Raising a lower bound with T1 and T2 operators, a few at a time: one N=O bond and one N–N σ bond of dinitrogen tetroxide with its N4–O6 bond stretched to 1.80 Å

Dinitrogen tetroxide (N₂O₄, SMILES O=[N+]([O-])[N+](=O)[O-], with its heavy atoms numbered from the left), with its N4–O6 bond stretched from 1.18 to 1.80 Å. Bond lengths in Å: N2–N4 1.71; N4–O5 1.18. We keep 6 electrons in 6 atom-centred combinations of RHF/6-31G orbitals, and freeze the other 40. They are 1 = sp(N4→O5), 2 = sp(O5→N4), 3 = sp(N2→N4), 4 = p(N4→N2), 5 = pz(N4), 6 = pz(O5).

Let a_p and b_p remove an up and a down electron from orbital p, and E_pq = a_p†a_q + b_p†b_q. Then H = Σ h_pq E_pq + ½ Σ (pq|rs) (E_pq E_rs − δ_qr E_ps) is defined by these rounded integrals, with h_pq = h_qp and (pq|rs) = (qp|rs) = (rs|pq). Any others are set to zero. That can drop small repulsion integrals, apart from their mean field, which we add to h. With that and the rounding, this H is only a model of the active space. Energies are in millihartree.
h11 = −3630, h22 = −3665, h33 = −2466, h44 = −3185, h55 = −3176, h66 = −3056, h12 = −819, h13 = −22, h14 = −131, h23 = 18, h24 = −17, h34 = −314, h56 = −146
(11|11) = 974, (11|22) = 629, (11|33) = 343, (11|44) = 703, (11|55) = 745, (11|66) = 476, (22|22) = 1101, (22|33) = 280, (22|44) = 455, (22|55) = 462, (22|66) = 819, (33|33) = 809, (33|44) = 410, (33|55) = 344, (33|66) = 254, (44|44) = 707, (44|55) = 646, (44|66) = 377, (55|55) = 754, (55|66) = 383, (66|66) = 816
(12|12) = 19, (14|14) = 65, (15|15) = 77, (16|16) = 4, (23|23) = 3, (24|24) = 4, (25|25) = 2, (26|26) = 81, (34|34) = 12, (36|36) = 2, (45|45) = 42, (46|46) = 2, (56|56) = 4
(11|12) = 41, (11|13) = 2, (11|14) = 6, (11|23) = −6, (11|24) = 4, (11|34) = 2, (11|56) = −4, (22|12) = 27, (22|13) = 3, (22|14) = 6, (22|23) = −13, (22|24) = −16, (22|34) = −14, (22|56) = −5, (33|12) = 2, (33|13) = −8, (33|14) = 22, (33|23) = 3, (33|24) = 5, (33|34) = 24, (33|56) = −2, (44|12) = 7, (44|13) = 2, (44|14) = 20, (44|23) = −2, (44|24) = 10, (44|34) = 16, (44|56) = −11, (55|12) = 12, (55|13) = 2, (55|23) = −4, (55|24) = 8, (55|34) = 9, (55|56) = −10, (66|13) = 3, (66|14) = 6, (66|23) = −8, (66|24) = −11, (66|34) = −13, (66|56) = −11
(12|14) = 3, (12|56) = 5, (14|23) = 3, (14|24) = −2, (14|34) = 4, (15|16) = 8, (15|25) = 4, (15|26) = 20, (15|45) = 15, (16|25) = 3, (16|26) = 5, (16|45) = 2, (23|24) = −2, (25|26) = 5, (25|45) = 2, (26|45) = 3, (36|46) = −2, (45|46) = −2

E₀ is the lowest energy of this finite-basis H for 6 electrons with total spin 0. ⟨H⟩ is linear in the moments γ_pq = ⟨E_pq⟩ and Γ(pq|rs) = ⟨E_pq E_rs⟩ − δ_qr γ_ps, the spin-free one- and two-electron reduced density matrices (RDMs). As H is real, we can take the state to be real, with γ_pq = γ_qp and Γ(pq|rs) = Γ(rs|pq) = Γ(qp|sr). Minimizing ⟨H⟩ over all values of the moments that meet a chosen set of necessary conditions is a semidefinite program, and gives a lower bound (the variational 2-RDM method, or bootstrap).

Our operators are the excitations E_pq, the triplet excitations M_pq = √6 b_p†a_q, the singlet pairs S_pq = b_q a_p + b_p a_q, the triplet pairs T_pq = √6 a_q a_p, the hole pairs S† and T†, and c_p = √2 a_p and c†. The square roots only clear fractions. Averaging a state over all directions of its spin leaves γ and Γ unchanged, so we always do so, for trial states too. Then γ and Γ determine the averages of our operators' products, through ⟨a_p†a_q⟩ = γ_pq/2, ⟨a_p†b_r†b_s a_q⟩ = [2Γ(pq|rs) + Γ(ps|rq)]/6 and ⟨a_p†a_r†a_s a_q⟩ = [Γ(pq|rs) − Γ(ps|rq)]/6, and the same with a and b exchanged.

The N-representability conditions that we impose are:
- Sum rules, two for the number of electrons and one for the total spin: Σ γ_pp = 6, Σ_r Γ(pq|rr) = 5γ_pq and Σ_r Γ(pr|rq) = −γ_pq.
- The square O†O has ⟨O†O⟩ ≥ 0 for every real combination O of the operators in a chosen basis, so that their moment matrix ⟨A†B⟩ is positive semidefinite. It has a block for each type of operator, and the constant 1 counts as type E. Complete blocks give the P (S, T), Q (S†, T†) and G (E, M) conditions.

For a cubic operator O, the three-body terms cancel in the anticommutator {O†, O} = O†O + OO†, which we take as its square. So ⟨{O†, O}⟩ ≥ 0 is one more condition on the same moments (Erdahl). Cubic operators in the basis get blocks of their own, with entries ⟨{A†, B}⟩. The blocks Ec and Ma hold the products E_pq c_r (spin 1/2) and M_pq a_r (spin 3/2), and if complete they give the T2 condition. Sc and Ta hold S_pq c_r (spin 1/2) and T_pq a_r (spin 3/2), and give T1. Not all are independent, as S_pq c_r + S_qr c_p + S_rp c_q = 0. As in the T2′ condition, block Ec can also take linear operators L′ and L″, through ⟨(O + L′)†(O + L′) + (O + L″)(O + L″)†⟩ ≥ 0. We still write this as ⟨{O†, O}⟩, counting L′ and L″ among O's terms and marking them, as in c1′ and c1″.

This H is small enough to diagonalize, so we do that first. To make a trial state, we take the main kets of the exact lowest state, and optimize and round their amplitudes. This trial state, which we don't normalize, gives an upper bound. In its kets, pq creates the singlet pair a_p†b_q† + a_q†b_p†, and pp creates a_p†b_p†.
ψ = 200|12 34 56⟩ + 190|22 34 56⟩ + 168|12 33 56⟩ + 153|22 33 56⟩ + 146|11 34 56⟩ + 144|12 34 66⟩ + 142|11 34 66⟩ + 132|11 33 56⟩ + 131|22 44 56⟩ + 127|12 44 56⟩ + 123|22 34 55⟩ + 119|11 33 66⟩ + 112|12 33 66⟩ + 110|22 33 55⟩ + 110|22 34 66⟩ + 106|12 44 66⟩ + 99|11 44 66⟩ + 96|12 34 55⟩ + 91|12 33 55⟩ + 88|11 44 56⟩ + 88|22 44 66⟩ + 83|22 33 66⟩ + 79|22 44 55⟩ + 58|11 33 55⟩ + 58|11 34 55⟩ + 58|12 44 55⟩ + 33|11 44 55⟩ − 15|11 23 56⟩ + 14|15 26 34⟩ + 13|13 22 55⟩ + 13|13 22 56⟩ + 12|15 26 33⟩ − 12|23 44 56⟩ − 11|11 23 55⟩ + 11|12 36 45⟩ + 11|22 36 45⟩ − 10|13 44 66⟩ − 10|23 44 66⟩ − 9|11 22 34⟩ − 9|11 24 56⟩ − 9|13 44 56⟩ + 9|15 26 44⟩ + 9|24 33 56⟩ − 8|11 22 33⟩ + 8|11 36 45⟩ − 7|11 23 66⟩ + 7|14 22 55⟩ + 7|14 22 56⟩ − 6|11 22 44⟩ − 6|11 24 55⟩ + 6|14 33 56⟩ + 6|14 33 66⟩ − 6|23 44 55⟩ + 6|24 33 66⟩ + 5|14 23 56⟩ + 5|24 33 55⟩ − 5|34 55 66⟩ − 4|11 24 66⟩ + 4|14 23 66⟩ − 4|33 55 66⟩ + 3|13 22 66⟩ − 3|13 44 55⟩ + 3|14 33 55⟩ − 2|12 55 66⟩
Its energy is U ≈ −14046.099, and its correlation energy, counted from the determinant of its most occupied natural orbitals, is 111. The orbitals hold 0.91, 1.09, 1.09, 0.91, 0.90 and 1.10 electrons. By the gap we mean U minus the lower bound, and by a gain or loss a rise or fall of the lower bound. We also use E₀ to judge our progress and decide when to stop.

We start with every linear and quadratic operator in the basis. The bound is then −14052.19.

At each step we look for single operators or small groups that would rule out the current minimizer, and shortlist them, mainly by cheap estimates that use ψ. We try each candidate by solving again, and keep the one that raises the bound most per operator. Those that we show or work through are picked afterwards: the winner, and a sample that favours large gains and violations. Choices are made before rounding, and ties or very near ties are broken arbitrarily. Gains, losses and computed bounds follow from the rounded gaps, so a very small gain or loss shows as zero. Moments, matrix entries, weights and other diagnostics are each rounded from unrounded values, so they can disagree in the last digits, or show as zero when small. Numbers are computed in floating point unless they are called proved. Proved bounds are rounded outwards, and the windows between them come from the printed numbers, as do percentages. By the minimizer we mean the optimal moments, taken near their analytic centre if they aren't unique.

Step 1. The gap is 6.09. We try 24 candidates, and show 4.
The off-diagonal moments that lower the minimizer's energy most, relative to ψ, are Γ(45|54) = −0.468 (−0.439 in ψ; coefficient 42 in ⟨H⟩, counting every term with this moment), Γ(14|41) = −0.437 (−0.421 in ψ; coefficient 65 in ⟨H⟩) and Γ(14|14) = −0.010 (0.002 in ψ; coefficient 65 in ⟨H⟩).
Gains from some candidates: M43a4, M45a6, M53a5 and M54a6 → 0.64; S33c4, S36c5 and S66c4 → 0.15; S35c4, S44c6, S45c3 and S55c6 → 0.59; T12a6, T14a6, T24a5 and T34a6 → 0.19.
A larger group can help where its members can't. So when progress is slow, we may also add many of a block's operators at once, and repeatedly drop those that the certificate needs least. Of the groups along the way that are small enough for one step (never over 14) and keep over 15% of the gain that the pruning starts with, we take the one that gains most per operator. Blocks that are hardly violated or lack fewer than four operators are left out. A dash means that the operators added gain too little to be worth pruning, or that pruning left no such group. In blocks Ec, Ma and Sc the pruning starts from only 64 of the missing operators.
block | lowest eigenvalue if complete | missing operators | gain from all | group left by pruning | its gain | per operator
Ec | −0.038 | 228 | 5.54 | E14c1, E22c4, E32c1, E32c3, E34c3, E36c5, E54c5, E55c1, E55c4, E66c1, c3′, c4′, c3″, c4″ | 1.16 | 0.083
Ma | −0.028 | 90 | 3.93 | M12a4, M31a3, M32a3, M33a4, M41a4, M42a4, M51a5, M51a6, M52a6, M61a6, M62a6 | 1.32 | 0.12
Sc | −0.034 | 90 | 4.08 | S14c2, S23c4, S24c1, S45c6, S46c5 | 0.97 | 0.19
Ta | −0.0060 | 20 | 0.57 | T12a3, T12a4, T12a5, T12a6, T15a6, T23a6, T24a5, T25a6, T34a5, T34a6, T35a6, T45a6 | 0.48 | 0.040
We keep S14c2, S23c4, S24c1, S45c6 and S46c5.

If a square averages to −v at the minimizer, forcing it up to zero should raise the bound by about kv²/2, where k is its stiffness. A new operator often gains more than that, since it allows other squares too. One extra solve gives the stiffness of every square: 1/k = gᵀ(∇²Φ)⁻¹g, where g is the gradient of that average with respect to the independent moments, and Φ = −μ Σ log det is the interior-point solver's barrier, summed over the blocks and scalar inequalities, at the central path's point with μ = gap/200.

Step 2. The gap is 5.12. We try 30 candidates, and show 11.
(a) The minimizer has Γ(45|54) = −0.455 (−0.439 in ψ; coefficient 42 in ⟨H⟩). For A = S45c6, B = S46c5 and C = S55c3,
⟨{A†, A}⟩ = 4 − 2γ44 − 2γ55 − 2γ66 + 2Γ(44|55) + Γ(44|66) + 2Γ(45|54) + Γ(55|66) = 0.590
⟨{A†, B}⟩ = −2 + γ44 + γ55 + γ66 − Γ(44|55) − Γ(44|66) − Γ(45|54) − Γ(46|64) + Γ(56|65) = 0.691, ⟨{B†, B}⟩ = 4 − 2γ44 − 2γ55 − 2γ66 + Γ(44|55) + 2Γ(44|66) + 2Γ(46|64) + Γ(55|66) = 0.816
⟨{A†, C}⟩ = 2Γ(36|54) = −0.853, ⟨{B†, C}⟩ = −2Γ(34|56) − 2Γ(36|54) = −0.962, ⟨{C†, C}⟩ = 8 − 4γ33 − 8γ55 + 4Γ(33|55) + 4Γ(55|55) = 1.248
So O = A − 0.44B + 0.34C has ⟨{O†, O}⟩ = −0.0080, against 0.0091 in ψ.
Adding S55c3 would give the enlarged matrix the lowest eigenvalue −0.0066, whose eigenvector's square has stiffness 4100, which suggests a gain of 0.09. It gains 0.26.
(b) The minimizer has Γ(13|24) = 0.022 (0.003 in ψ; coefficient 0 in ⟨H⟩) and Γ(35|53) = −0.442 (−0.461 in ψ; coefficient 0 in ⟨H⟩). For A = T34a5 and B = T12a5,
⟨{A†, A}⟩ = 6 − 3γ33 − 3γ44 − 3γ55 + Γ(33|44) + Γ(33|55) − Γ(34|43) − Γ(35|53) + Γ(44|55) − Γ(45|54) = 0.0032
⟨{A†, B}⟩ = Γ(13|24) − Γ(14|23) = 0.0074, ⟨{B†, B}⟩ = 6 − 3γ11 − 3γ22 − 3γ55 + Γ(11|22) + Γ(11|55) − Γ(12|21) − Γ(15|51) + Γ(22|55) − Γ(25|52) = 0.006
So O = A − 0.8B has ⟨{O†, O}⟩ = −0.0048, against 0.0026 in ψ.
Adding T12a5 and T34a5 would give eigenvalue −0.0029 and stiffness 25000, so we expect 0.11. They gain 0.10, though neither helps alone.
Gains from other candidates: S11c2 → 0.01; S11c3 → 0.06; S22c1 → 0.01; S22c3 → 0.10; S33c1 → 0.09; S33c5, S36c4 and S66c5 → 0.17; S34c2 → 0.13; S44c3 → 0.21; S44c3 and S55c3 → 0.45.
We keep S55c3, which takes three electrons from sp(N2→N4) and pz(N4).

The dual solution is a certificate: it writes ⟨H⟩ as the bound plus nonnegative terms, such as weighted squares. A term's slack is its value in ψ, so the slacks add up to the gap and show where the bound, or ψ, falls short. In a tight certificate, an operator's square can therefore have a large weight only if the operator nearly annihilates ψ. A certificate's split into squares isn't unique, so squares that we quote in different places can come from different splits.

Step 3. The gap is 4.86. We try 30 candidates, and show 7.
Slack in each block or other part of the certificate, leaving out any that rounds to zero: E 2.73, M 0.72, S 0.34, S† 0.53, T† 0.14, Sc 0.40.
Gains from some candidates: S11c3 → 0.19; S22c1 → 0.00; S24c3 → 0.16; S33c1 → 0.17; S44c3 → 0.19; T12a5 and T34a5 → 0.09; T12a6 and T34a6 → 0.09.
We again add many operators at once and prune them. In blocks Ec, Ma and Sc the pruning starts from only 64 of the missing operators.
block | lowest eigenvalue if complete | missing operators | gain from all | group left by pruning | its gain | per operator
Ec | −0.028 | 228 | 4.31 | E21c6, E22c5, E33c5, E35c4, E44c5, E45c3, E45c4, E55c5, E56c6, E66c5, E66c6, c5″ | 0.27 | 0.023
Ma | −0.024 | 90 | 2.70 | M11a4, M22a4, M31a3, M31a4, M32a3, M33a4, M41a3, M42a4, M51a6, M52a5, M61a5, M62a5, M62a6, M64a6 | 0.68 | 0.049
Sc | −0.033 | 84 | 2.85 | S22c3, S33c1, S44c3, S55c2, S56c2, S66c1, S66c3 | 0.78 | 0.11
Ta | −0.0065 | 20 | 0.49 | T12a5, T13a6, T14a5, T23a5, T34a5, T34a6 | 0.32 | 0.053
We keep S11c3, which takes three electrons from sp(N4→O5) and sp(N2→N4).

Step 4. The gap is 4.67. We try 30 candidates, and show 7.
Terms with most slack, taking at most one from each block: the square of E66 + 0.94 E22 + 0.38 E33 − 2.66 + … with weight 408 has 1.0; the square of M33 + 0.52 M66 + 0.46 M44 + 0.43 M55 + … with weight 97 has 0.43; the square of S14c2 + 0.82 S45c6 − 0.76 S24c1 − 0.52 S46c5 + … with weight 75 has 0.28.
(a) The minimizer has Γ(36|45) = 0.026 (0.001 in ψ; coefficient 0 in ⟨H⟩). For A = S44c3, B = S45c6, C = S55c3 and D = S23c4,
⟨{A†, A}⟩ = 8 − 4γ33 − 8γ44 + 4Γ(33|44) + 4Γ(44|44) = 0.0128
⟨{A†, B}⟩ = 2Γ(36|45) = 0.052, ⟨{B†, B}⟩ = 4 − 2γ44 − 2γ55 − 2γ66 + 2Γ(44|55) + Γ(44|66) + 2Γ(45|54) + Γ(55|66) = 0.614
⟨{A†, C}⟩ = 4Γ(45|45) = −0.050, ⟨{B†, C}⟩ = 2Γ(36|54) = −0.861, ⟨{C†, C}⟩ = 8 − 4γ33 − 8γ55 + 4Γ(33|55) + 4Γ(55|55) = 1.26
⟨{A†, D}⟩ = 2γ24 − 2Γ(23|34) − 2Γ(24|33) − 2Γ(24|44) = 0.090, ⟨{B†, D}⟩ = −Γ(25|36) − Γ(26|35) = 0.005, ⟨{C†, D}⟩ = −2Γ(25|45) = 0.00, ⟨{D†, D}⟩ = 4 − 2γ22 − 2γ33 − 2γ44 + 2Γ(22|33) + Γ(22|44) + 2Γ(23|32) + Γ(33|44) = 0.59
So O = A − 0.4B − 0.26C − 0.14D has ⟨{O†, O}⟩ = −0.012, against 0.0076 in ψ.
Adding S44c3 would give eigenvalue −0.013 and stiffness 1800, so we expect 0.15. It gains 0.19.
(b) The minimizer has Γ(23|32) = −0.5973 (−0.5939 in ψ; coefficient 3 in ⟨H⟩). For A = S23c4, B = S24c3 and C = S11c3,
⟨{A†, A}⟩ = 4 − 2γ22 − 2γ33 − 2γ44 + 2Γ(22|33) + Γ(22|44) + 2Γ(23|32) + Γ(33|44) = 0.5935
⟨{A†, B}⟩ = −2 + γ22 + γ33 + γ44 − Γ(22|33) − Γ(22|44) − Γ(23|32) − Γ(24|42) + Γ(34|43) = 0.6165, ⟨{B†, B}⟩ = 4 − 2γ22 − 2γ33 − 2γ44 + Γ(22|33) + 2Γ(22|44) + 2Γ(24|42) + Γ(33|44) = 0.6590
⟨{A†, C}⟩ = −2Γ(12|14) = −0.067, ⟨{B†, C}⟩ = 4Γ(12|14) = 0.135, ⟨{C†, C}⟩ = 8 − 8γ11 − 4γ33 + 4Γ(11|11) + 4Γ(11|33) = 1.81
So O = A − 0.95B + 0.1C has ⟨{O†, O}⟩ = −0.0041, against 0.0064 in ψ.
Adding S24c3 would give eigenvalue −0.0074 and stiffness 3200, so we expect 0.09. It gains 0.14.
Gains from other candidates: M33a5, M62a3 and M63a4 → 0.19; S13c2, S23c1 and S33c2 → 0.26; S22c3 → 0.03; T12a5 and T34a5 → 0.08; T12a6 and T34a6 → 0.08.
We keep S44c3, which takes three electrons from sp(N2→N4) and p(N4→N2). To see why S44c3 and S23c4 go together, note that (S44c3)†|13 22 56⟩ = 2 (S23c4)†|12 34 56⟩. These kets have amplitudes 13 and 200 in ψ, so they cancel in the adjoint of S44c3 − 0.13 S23c4. Its square averages to 0.0019 in ψ, against 0.013 for S44c3 alone. The new certificate has S44c3 in the square of S44c3 − 0.14 S23c4 − 0.12 S45c6 − 0.09 S14c2 + …, with weight 42, and its cross terms with S44c3 supply −24 of the coefficient −34 of γ24 in ⟨H⟩.

Step 5. The gap is 4.48. We try 30 candidates, and show 9.
(a) The minimizer has γ24 = −0.0009 (0.0023 in ψ; coefficient −34 in ⟨H⟩) and Γ(14|23) = 0.012 (−0.003 in ψ; coefficient 6 in ⟨H⟩). For A = S24c3, B = S23c4, C = S44c3 and D = S14c2,
⟨{A†, A}⟩ = 4 − 2γ22 − 2γ33 − 2γ44 + Γ(22|33) + 2Γ(22|44) + 2Γ(24|42) + Γ(33|44) = 0.6568
⟨{A†, B}⟩ = −2 + γ22 + γ33 + γ44 − Γ(22|33) − Γ(22|44) − Γ(23|32) − Γ(24|42) + Γ(34|43) = 0.6162, ⟨{B†, B}⟩ = 4 − 2γ22 − 2γ33 − 2γ44 + 2Γ(22|33) + Γ(22|44) + 2Γ(23|32) + Γ(33|44) = 0.594
⟨{A†, C}⟩ = −4γ24 + 2Γ(24|33) + 4Γ(24|44) = 0.0894, ⟨{B†, C}⟩ = 2γ24 − 2Γ(23|34) − 2Γ(24|33) − 2Γ(24|44) = 0.0860, ⟨{C†, C}⟩ = 8 − 4γ33 − 8γ44 + 4Γ(33|44) + 4Γ(44|44) = 0.015
⟨{A†, D}⟩ = γ13 + Γ(12|23) − Γ(13|44) − Γ(14|43) = −0.092, ⟨{B†, D}⟩ = γ13 − Γ(12|23) − Γ(13|22) − Γ(13|44) − Γ(14|43) = 0.017, ⟨{C†, D}⟩ = 2Γ(14|23) = 0.025, ⟨{D†, D}⟩ = 4 − 2γ11 − 2γ22 − 2γ44 + Γ(11|22) + 2Γ(11|44) + 2Γ(14|41) + Γ(22|44) = 0.53
So O = A − 0.9B − 0.9C + 0.2D has ⟨{O†, O}⟩ = −0.011, against 0.010 in ψ.
Adding S24c3 would give eigenvalue −0.010 and stiffness 2100, so we expect 0.11. It gains 0.17.
(b) The minimizer has Γ(23|32) = −0.5970 (−0.5939 in ψ; coefficient 3 in ⟨H⟩). For A = S23c4, B = S34c2 and C = S11c3,
⟨{A†, A}⟩ = 4 − 2γ22 − 2γ33 − 2γ44 + 2Γ(22|33) + Γ(22|44) + 2Γ(23|32) + Γ(33|44) = 0.5941
⟨{A†, B}⟩ = −2 + γ22 + γ33 + γ44 − Γ(22|33) − Γ(23|32) + Γ(24|42) − Γ(33|44) − Γ(34|43) = −1.2102, ⟨{B†, B}⟩ = 4 − 2γ22 − 2γ33 − 2γ44 + Γ(22|33) + Γ(22|44) + 2Γ(33|44) + 2Γ(34|43) = 2.4832
⟨{A†, C}⟩ = −2Γ(12|14) = −0.068, ⟨{B†, C}⟩ = −2Γ(12|14) = −0.068, ⟨{C†, C}⟩ = 8 − 8γ11 − 4γ33 + 4Γ(11|11) + 4Γ(11|33) = 1.81
So O = A + 0.49B + 0.06C has ⟨{O†, O}⟩ = −0.0013, against 0.0017 in ψ.
Adding S34c2 would give eigenvalue −0.0059 and stiffness 5900, so we expect 0.10. It gains 0.17.
Gains from other candidates: S16c5 → 0.01; S22c3 → 0.07; S33c1 → 0.11; S34c1 → 0.01; S56c2 and S66c1 → 0.07; S66c3 → 0.04; T12a5 and T34a5 → 0.09.
We keep S24c3, which takes three electrons from sp(O5→N4), sp(N2→N4) and p(N4→N2). Note that S23c4|12 34 56⟩ = S24c3|12 34 56⟩ and S23c4|14 23 56⟩ = −2 S24c3|12 34 56⟩. In ψ, |12 34 56⟩ and |14 23 56⟩ have amplitudes 200 and 5, so they cancel in S23c4 − 0.95 S24c3. Its square averages to 0.027 in ψ, against 0.60 for S23c4 alone. The new certificate has S24c3 in the square of S14c2 + 0.91 S24c3 − 0.82 S23c4 − 0.81 S24c1 + …, with weight 14.

Step 6. The gap is 4.31. We try 48 candidates, and show 7.
Off the diagonal, the energy is lowered most by Γ(14|14) = −0.012 (0.002 in ψ; coefficient 65 in ⟨H⟩), Γ(15|54) = −0.046 (−0.031 in ψ; coefficient 30 in ⟨H⟩) and Γ(15|51) = −0.429 (−0.423 in ψ; coefficient 77 in ⟨H⟩).
Gains from some candidates: S22c3 → 0.07; S33c1 → 0.07; S44c1 → 0.07; S55c1 → 0.01; S66c3 → 0.05; T12a5, T34a5 and T34a6 → 0.07; T12a6, T23a6 and T34a5 → 0.09.
We again add many operators at once and prune them. In blocks Ec, Ma and Sc the pruning starts from only 64 of the missing operators.
block | lowest eigenvalue if complete | missing operators | gain from all | group left by pruning | its gain | per operator
Ec | −0.018 | 228 | 3.76 | – | – | –
Ma | −0.018 | 90 | 2.15 | M12a4, M31a3, M31a4, M32a3, M41a4, M42a3, M51a5, M51a6, M52a5, M52a6, M53a6, M61a6, M62a5 | 0.64 | 0.049
Sc | −0.024 | 81 | 2.30 | S13c2, S22c3, S23c1, S33c2, S66c3 | 0.42 | 0.084
Ta | −0.0052 | 20 | 0.28 | T12a5, T34a5 | 0.06 | 0.030
We keep S13c2, S22c3, S23c1, S33c2 and S66c3.

Step 7. The gap is 3.89. We try 48 candidates, and show 7.
Gains from some candidates: S15c6 → 0.02; S33c4 → 0.05; S34c1 → 0.05; S44c1 → 0.10; S44c2 → 0.08; S56c2, S66c1 and S66c2 → 0.30; T12a5 and T34a5 → 0.05.
We again add many operators at once and prune them. In blocks Ec, Ma and Sc the pruning starts from only 64 of the missing operators.
block | lowest eigenvalue if complete | missing operators | gain from all | group left by pruning | its gain | per operator
Ec | −0.019 | 228 | 3.34 | E15c1, E21c6, E22c5, E33c5, E34c6, E35c3, E44c5, E56c5, E56c6, E65c6, E66c5, c6′, c5″ | 0.27 | 0.021
Ma | −0.018 | 90 | 1.73 | M12a4, M21a2, M31a3, M31a4, M41a3, M42a3, M51a6, M52a5, M52a6, M54a5, M62a5 | 0.34 | 0.031
Sc | −0.023 | 76 | 1.88 | S11c2, S14c3, S22c1, S55c1, S55c2, S56c1, S56c2, S66c1 | 0.68 | 0.085
Ta | −0.0046 | 20 | 0.22 | – | – | –
We keep S44c1, which takes three electrons from sp(N4→O5) and p(N4→N2).

Step 8. The gap is 3.79. We try 48 candidates, and show 6.
Gains from some candidates: S11c4 → 0.04; S22c1 → 0.03; S44c2 → 0.07; S55c4 → 0.01; T12a5 and T34a5 → 0.06; T12a6 and T34a6 → 0.06.
We again add many operators at once and prune them. In blocks Ec, Ma and Sc the pruning starts from only 64 of the missing operators.
block | lowest eigenvalue if complete | missing operators | gain from all | group left by pruning | its gain | per operator
Ec | −0.018 | 228 | 3.24 | E15c1, E21c6, E22c5, E33c5, E35c3, E36c4, E44c5, E56c5, E56c6, E65c6, E66c5, c5″ | 0.19 | 0.016
Ma | −0.018 | 90 | 1.64 | M11a2, M12a3, M21a2, M31a3, M31a4, M41a3, M51a6, M52a5, M52a6, M61a5 | 0.19 | 0.019
Sc | −0.023 | 75 | 1.78 | S11c2, S13c4, S14c3, S15c2, S22c1, S22c6, S25c1, S26c4, S33c1, S33c4, S35c4, S45c3, S55c2, S66c2 | 0.42 | 0.030
Ta | −0.0047 | 20 | 0.25 | T12a5, T34a5 | 0.06 | 0.030
We keep S44c2, which takes three electrons from sp(O5→N4) and p(N4→N2).

Step 9. The gap is 3.72. We try 48 candidates, and show 9.
add | lowest eigenvector of the enlarged matrix | eigenvalue −v | eigenvector's square in ψ | k | kv²/2 | gain
S11c2 | 0.7 S11c2 − 0.4 S33c2 − 0.3 S23c1 + 0.3 S44c2 + … | −0.0074 | 0.0046 | 1900 | 0.05 | 0.04
S22c4 | 0.7 S23c1 + 0.5 S44c3 − 0.5 S13c2 + 0.1 S22c4 + … | −0.0011 | 0.0038 | 41000 | 0.02 | 0.04
S25c6, S66c1 | 0.6 S25c6 − 0.5 S45c6 + 0.4 S66c1 + 0.3 S46c5 + … | −0.0053 | 0.0053 | 1400 | 0.02 | 0.06
S33c4 | 0.9 S33c4 + 0.3 S23c4 + 0.2 S45c6 − 0.2 S44c3 + … | −0.0053 | 0.0038 | 3900 | 0.05 | 0.07
S34c1 | 0.6 S23c4 − 0.5 S44c2 − 0.4 S24c3 + 0.2 S34c1 + … | −0.0017 | 0.0026 | 6100 | 0.01 | 0.02
S35c6 | 0.9 S44c3 − 0.3 S45c6 + 0.2 S46c5 − 0.08 S35c6 + … | −0.0021 | 0.0058 | 7400 | 0.02 | 0.06
S55c2, S56c1 | 0.5 S55c2 + 0.5 S14c2 − 0.4 S56c1 − 0.4 S24c1 + … | −0.0062 | 0.0061 | 1600 | 0.03 | 0.07
S56c2 | 0.6 S14c2 + 0.5 S45c6 − 0.4 S24c1 + 0.012 S56c2 + … | −0.00040 | 0.0014 | 100000 | 0.01 | 0.02
T12a6, T34a6 | 0.8 T12a6 − 0.6 T34a6 | −0.0020 | 0.0016 | 28000 | 0.06 | 0.06
We keep S33c4, which takes three electrons from sp(N2→N4) and p(N4→N2).

In tables, O combines the new operators, and perhaps some already in the basis, so that its square has a negative average at the minimizer.

Steps 10 to 22, showing only what we keep:
step | gap | add | O | ⟨{O†, O}⟩ | in ψ | gain
10 | 3.65 | S25c6, S55c1, S55c2, S56c1, S66c1 | S66c1 + 0.9 S25c6 − 0.7 S55c2 − 0.5 S55c1 + 0.4 S56c1 | −0.023 | 0.018 | 0.35
11 | 3.30 | S11c2 | S11c2 − 0.4 S33c2 + 0.4 S44c2 − 0.2 S23c1 − 0.15 S23c4 | −0.0065 | 0.0091 | 0.12
12 | 3.18 | S26c5 | S66c1 + 0.9 S26c5 + 0.54 S25c6 − 0.07 S55c2 − 0.06 S66c3 | −0.0038 | 0.0039 | 0.10
13 | 3.08 | S22c1 | S22c1 + 0.8 S66c1 + 0.63 S25c6 − 0.4 S55c1 − 0.13 S55c2 − 0.06 S22c3 | −0.0045 | 0.0084 | 0.09
14 | 2.986 | S33c1 | S33c1 + 0.9 S23c4 − 0.7 S26c5 − 0.46 S66c1 − 0.44 S44c1 − 0.1 S33c2 | −0.0047 | 0.0088 | 0.076
15 | 2.910 | S66c4 | S55c2 − 0.71 S56c1 + 0.08 S55c1 + 0.07 S66c4 | −0.00054 | 0.0021 | 0.053
16 | 2.857 | T12a5, T34a5 | T34a5 − 0.8 T12a5 | −0.0037 | 0.0026 | 0.095
17 | 2.762 | T23a5, T24a6 | T34a5 − 0.8 T12a5 + 0.1 T23a5 − 0.1 T24a6 | −0.0017 | 0.0017 | 0.101
18 | 2.661 | S11c4 | (no short one found with round coefficients and a sizeable violation) | – | – | 0.051
19 | 2.610 | S55c4 | (no short one found with round coefficients and a sizeable violation) | – | – | 0.044
20 | 2.566 | S22c4 | S11c2 + 0.22 S33c4 + 0.08 S22c4 + 0.06 S55c1 − 0.03 S66c1 + 0.028 S56c1 | −0.00018 | 0.0016 | 0.033
21 | 2.533 | S66c2 | S11c2 + 0.23 S33c4 + 0.11 S55c2 − 0.1 S66c2 + 0.08 S22c4 + 0.05 S55c1 | −0.00021 | 0.0011 | 0.041
22 | 2.492 | S13c4 | (no short one found with round coefficients and a sizeable violation) | – | – | 0.041

At steps 17 and 20 we also tried adding many operators at once and pruning them, but got no better small group. With 36 operators added, the bound is −14048.550 and the gap is 2.451. We stop here, after trying two more steps and undoing them, because they gain little per operator. The first one's best candidate, T13a5 and T14a5, would gain 0.042, which is only 0.021 per operator. Adding many operators at once and pruning them gives no better small group.

To judge what completing one block would gain, we can add up kv²/2 over the negative eigenvectors that it would have at the last minimizer:
block | lowest eigenvalue | Σ kv²/2 | gain
Ec | −0.012 | 3.2 | 1.899
Ma | −0.0073 | 0.53 | 0.616
Sc | −0.0078 | 0.19 | 0.438
Ta | −0.00082 | 0.028 | 0.056
Completing every cubic block would leave a gap of 0.551.

To see which of the first 18 choices still matter, we take each out of the final basis in turn:
operators | gain when added | loss if removed now
S14c2, S23c4, S24c1, S45c6, S46c5 | 0.97 | 1.45
S55c3 | 0.26 | 0.261
S11c3 | 0.19 | 0.027
S44c3 | 0.19 | 0.112
S24c3 | 0.17 | 0.134
S13c2, S22c3, S23c1, S33c2, S66c3 | 0.42 | 0.410
S44c1 | 0.10 | 0.079
S44c2 | 0.07 | 0.084
S33c4 | 0.07 | 0.076
S25c6, S55c1, S55c2, S56c1, S66c1 | 0.35 | 0.81
S11c2 | 0.12 | 0.103
S26c5 | 0.10 | 0.111
S22c1 | 0.09 | 0.127
S33c1 | 0.076 | 0.093
S66c4 | 0.053 | 0.059
T12a5, T34a5 | 0.095 | 0.266
T23a5, T24a6 | 0.101 | 0.119
S11c4 | 0.051 | 0.051

The sum-of-squares certificate for the conditions that we chose, rounded to rational numbers and verified in exact arithmetic, proves E₀ ≥ −14048.550. These are some of its main squares:
weight | operator | slack
116 | M22 − 0.62 M21 + 0.59 M33 + 0.58 M66 + … | 0.07
60 | S26c5 + 0.6 S66c1 + 0.2 S44c3 − 0.17 S11c2 + … | 0.06
56 | S14c2 + 0.86 S45c6 − 0.71 S24c1 − 0.52 S46c5 + … | 0.17
44 | S22c1 − 0.55 S23c4 + 0.33 S66c1 + 0.3 S25c6 + … | 0.10
20 | S23c4 − 0.62 S25c6 − 0.55 S66c1 + 0.52 S33c4 + … | 0.08
15 | S44c3 − 0.48 S55c2 + 0.44 S33c4 − 0.42 S25c6 + … | 0.05
Note that S26c5|22 34 56⟩ = −0.5 S66c1|12 34 66⟩. These kets have amplitudes 190 and 144 in ψ, so they cancel in S26c5 + 0.66 S66c1. Its square averages to 0.0071 in ψ, against 0.61 for S26c5 alone.
Note that (S14c2)†|12 34 56⟩ = (S24c1)†|12 34 56⟩ and (S14c2)†|14 23 56⟩ = −2 (S24c1)†|12 34 56⟩. In ψ, |12 34 56⟩ and |14 23 56⟩ have amplitudes 200 and 5, so they cancel in the adjoint of S14c2 − 0.95 S24c1. Its square averages to 0.019 in ψ, against 0.53 for S14c2 alone.
Note that S25c6|12 34 56⟩ = −0.5 S66c1|11 34 66⟩ and S25c6|15 26 34⟩ = −0.5 S66c1|11 34 66⟩. In ψ, |12 34 56⟩, |15 26 34⟩ and |11 34 66⟩ have amplitudes 200, 14 and 142, so they cancel in S25c6 + 0.75 S66c1. Its square averages to 0.012 in ψ, against 0.78 for S25c6 alone.

With the trial state, we have proved −14048.550 ≤ E₀ ≤ −14046.098, a window of 2.452, or 2.2% of ψ's correlation energy. Our earlier diagonalization gave E₀ ≈ −14046.461, so the lower bound is off by 2.089 and the upper by 0.363.